Weighted cluster bounds for the spinless t–V model on the two-leg ladder at n = 1/4

Spinless fermions move on an infinite one-dimensional lattice with sites A and B in each cell. Each cell's bonds, with the far end's cell offset in brackets, are of two types:
  α (legs): A–A(1), B–B(1), with t = 1
  β (rungs): A–B, with t = 1.5
Each site has three bonds.

  H = Σ_bonds [−t T_ij + V n_i n_j],

with T_ij = c†_i c_j + h.c. and n_i = c†_i c_i. Here V = 3. There are n = 1/4 fermions per site, or 1/2 per cell, and e is the ground-state energy per site. How well do clusters of 2 to 14 sites bound e from below?

Bounds are rounded outwards (lower ones down, upper ones up), and a tiny safety margin can shift even round values. Unless stated otherwise, gaps and percentages come from the printed numbers.

Single bonds. Sharing each site's terms equally among its bonds writes H − μ Σ n_i, with μ = −3, as a sum of two-site operators h.
  α, 2 per cell: h = −T_12 + 3 n_1 n_2 + (n_1 + n_2). With N = 0 to 2 fermions the lowest levels are 0, 0 and 5.
  β, 1 per cell: h = −1.5 T_12 + 3 n_1 n_2 + (n_1 + n_2). The levels are 0, −0.5 and 5.
A cell has ⟨Σ n_i⟩ = 0.5, so e ≥ [2 × (0) − 0.5 − 3 × 0.5]/2 = −1.0000.

Upper bounds come from trial states. Uncorrelated sites, filled at random, have energy 0.28125. A Hartree–Fock state in a doubled cell (densities that differ by up to 0.18 on equivalent sites) gives e ≤ −0.5857. Matrix-product states of bond dimension 16 and 40 give e ≤ −0.6107 and −0.6110. A gap is the distance from a lower bound to −0.6110, relative to the energy 0.28125 + 0.6110 ≈ 0.8923 gained over the uncorrelated sites.

Anderson's clusters. Averaging a ground state over the lattice's symmetries keeps its energy and gives equivalent terms equal means. All sites are equivalent. So if a cluster operator h has the same total coefficient, for each type of term, as one cell of H − μ Σ n_i, then 2e − 0.5μ = ⟨h⟩, which is at least the lowest level λ of h over all sectors of particle number. Each bound has its own best μ, and a cluster's means refer to a mixture of the lowest states of h with the right density. The table gives the lower bound on e when each total is shared equally, and when the shares are optimized. Sites are named by position, so B1 is site B of cell 1.
row | sites | shape | bonds | largest sector | equal weights | optimized | gap | seconds
(a) | A0 B0 A1 | path | 1α 1β | 3 | −0.9376 | −0.8751 | 30% | <0.1
(b) | A0 B0 A1 B1 | 4-ring | 2α 2β | 6 | −0.8751 | −0.8751 | 30% | <0.1
(c) | A0 A1 B1 A2 | star | 2α 1β | 6 | −1.0308 | −0.8751 | 30% | <0.1
(d) | A0 B0 A1 B1 A2 | 4-ring, one dangling site | 3α 2β | 10 | −0.7617 | −0.7417 | 15% | <0.1
(e) | A0 B0 A1 B1 A2 B2 | two 4-rings | 4α 3β | 20 | −0.6716 | −0.6634 | 5.9% | <0.1
(f) | A0 B0 A1 B1 A2 B2 A3 | two 4-rings, one dangling site | 5α 3β | 35 | −0.7020 | −0.6621 | 5.7% | 0.2
(g) | A0 B0 A1 B1 A2 B2 A3 B3 | three 4-rings | 6α 4β | 70 | −0.7026 | −0.6598 | 5.5% | 0.2
(h) | A0 B0 A1 B1 A2 B2 A3 B3 A4 | three 4-rings, one dangling site | 7α 4β | 126 | −0.6830 | −0.6487 | 4.2% | 0.6
(i) | A0 B0 A1 B1 A2 B2 A3 B3 A4 B4 | four 4-rings | 8α 5β | 252 | −0.6539 | −0.6323 | 2.4% | 0.5
(j) | A0 B0 A1 B1 A2 B2 A3 B3 A4 B4 A5 B5 | five 4-rings | 10α 6β | 924 | −0.6670 | −0.6316 | 2.3% | 1
(k) | A0 B0 A1 B1 A2 B2 A3 B3 A4 B4 A5 B5 A6 B6 | six 4-rings | 12α 7β | 3432 | −0.6443 | −0.6227 | 1.3% | 4
With equal weights (c), (f), (g), (h) and (j) each lose to some smaller cluster. Optimized, (i) with 10 sites beats every equal-weight row.

Number the sites as listed, from 1. Row (a) has bonds α 13, β 12. Its optimized weights, at μ = −3.5, round to
  h = −2 T_13 − 1.5 T_12 + 6 n_1 n_3 + 3 n_1 n_2 + 3.5 n_1 + 1.5 n_2 + 2 n_3.
With 0, 1, 2, … fermions the lowest levels are about 0.000, 0.000, 2.52, 16.00. The proved minimum gives e ≥ [−0.0001 − 3.5 × 0.5]/2 ≥ −0.8751.

Row (d) has bonds α 13 24 35, β 12 34. Its optimized weights, at μ = −0.28, round to
  h = −0.67 T_13 − 0.35 T_24 − 0.98 T_35 − 0.75 T_12 − 0.75 T_34 + 3.3 n_1 n_3 + 1.56 n_2 n_4 + 1.14 n_3 n_5 + 0.9 n_1 n_2 + 2.1 n_3 n_4 − 0.06 n_1 + 0.06 n_2 + 0.71 n_3 − 0.36 n_4 + 0.21 n_5.
The levels are about 0.00, −1.344, −1.342, −0.90, 1.89, 9.56. The proved minimum gives e ≥ [−1.3441 − 0.28 × 0.5]/2 ≥ −0.7421. A separate certificate, not shown, has less rounded coefficients, and its own minimum over all particle numbers gives −0.7417.

Row (e) has bonds α 13 24 35 46, β 12 34 56. Its optimized weights, at μ = −0.36, round to
  h = −2(T_13 + T_24 + T_35 + T_46)/4 − 0.21(T_12 + T_56)/2 − 1.29 T_34 + 6(n_1 n_3 + n_2 n_4 + n_3 n_5 + n_4 n_6)/4 + 2(n_1 n_2 + n_5 n_6)/2 + n_3 n_4 − 0.72(n_1 + n_2 + n_5 + n_6)/4 + 1.44(n_3 + n_4)/2.
The levels are about 0.00, −1.149, −1.144, −0.76, 0.60, 3.58, 9.72. The proved minimum gives e ≥ [−1.1489 − 0.36 × 0.5]/2 ≥ −0.6645. A separate certificate with less rounded coefficients gives −0.6634.

Row (g) has bonds α 13 24 35 46 57 68, β 12 34 56 78. In its certificate, at μ = −0.52, h is the sum over rows of the coefficient times the average of the operators.
operators | equal share | mean at equal shares (uncertified) | optimized coefficient, rounded
T_ij on α bonds, total −2:
  T_13, T_24, T_57, T_68 | 2/3 | 0.45 | −0.97
  T_35, T_46 | 1/3 | 0.17 | −1.03
T_ij on β bonds, total −1.5:
  T_12, T_78 | 1/2 | 0.58 | 0.06
  T_34, T_56 | 1/2 | 0.40 | −1.56
n_i n_j on α bonds, total 6:
  n_1 n_3, n_2 n_4, n_5 n_7, n_6 n_8 | 2/3 | 0.004 | 3.26
  n_3 n_5, n_4 n_6 | 1/3 | 0.02 | 2.74
n_i n_j on β bonds, total 3:
  n_1 n_2, n_7 n_8 | 1/2 | 0.00 | 1.42
  n_3 n_4, n_5 n_6 | 1/2 | 0.00 | 1.58
n_i, total 1.04:
  n_1, n_2, n_7, n_8 | 1/2 | 0.29 | −0.54
  n_3, n_4, n_5, n_6 | 1/2 | 0.21 | 1.58
The levels are about 0.00, −0.97, −1.061, −1.060, −0.59, 0.53, 2.23, 5.36, 10.04. The proved minimum gives e ≥ [−1.0615 − 0.52 × 0.5]/2 ≥ −0.6608. A separate certificate with less rounded coefficients gives −0.6598. Equal weights let ⟨T_13⟩ exceed ⟨T_35⟩ by 0.28, and the optimum brings both to about 0.34.

Reweighting (g) gains 0.0428, or 47% of its gap at equal weights. By the unrounded bounds of separate runs, reweighting only T_ij gives 95% of that gain, only n_i gives 18% and only n_i n_j gives 14%. Reweighting all but T_ij gives 51%, all but n_i gives 95% and all but n_i n_j gives 99%.

The gap 0.0488 of (g) splits among the terms of H by the difference of their uncertified means:
term | coefficient per site | mean in the bound | in the best trial state | part of the gap
T_ij on α bonds | −1 | 0.3440 | 0.3077 | 0.036
T_ij on β bonds | −0.75 | 0.4865 | 0.4831 | 0.003
n_i n_j on α bonds | 3 | 0.0163 | 0.0196 | 0.010
n_i n_j on β bonds | 1.5 | 0.00004 | 0.0001 | 0.00009

Result: −0.6227 ≤ e ≤ −0.6110, a gap of 1.3%. The lower bound comes from row (k), by a separate certificate that is not shown. The best mean-field energy found, −0.5857, is too high by 0.0253 to 0.0370.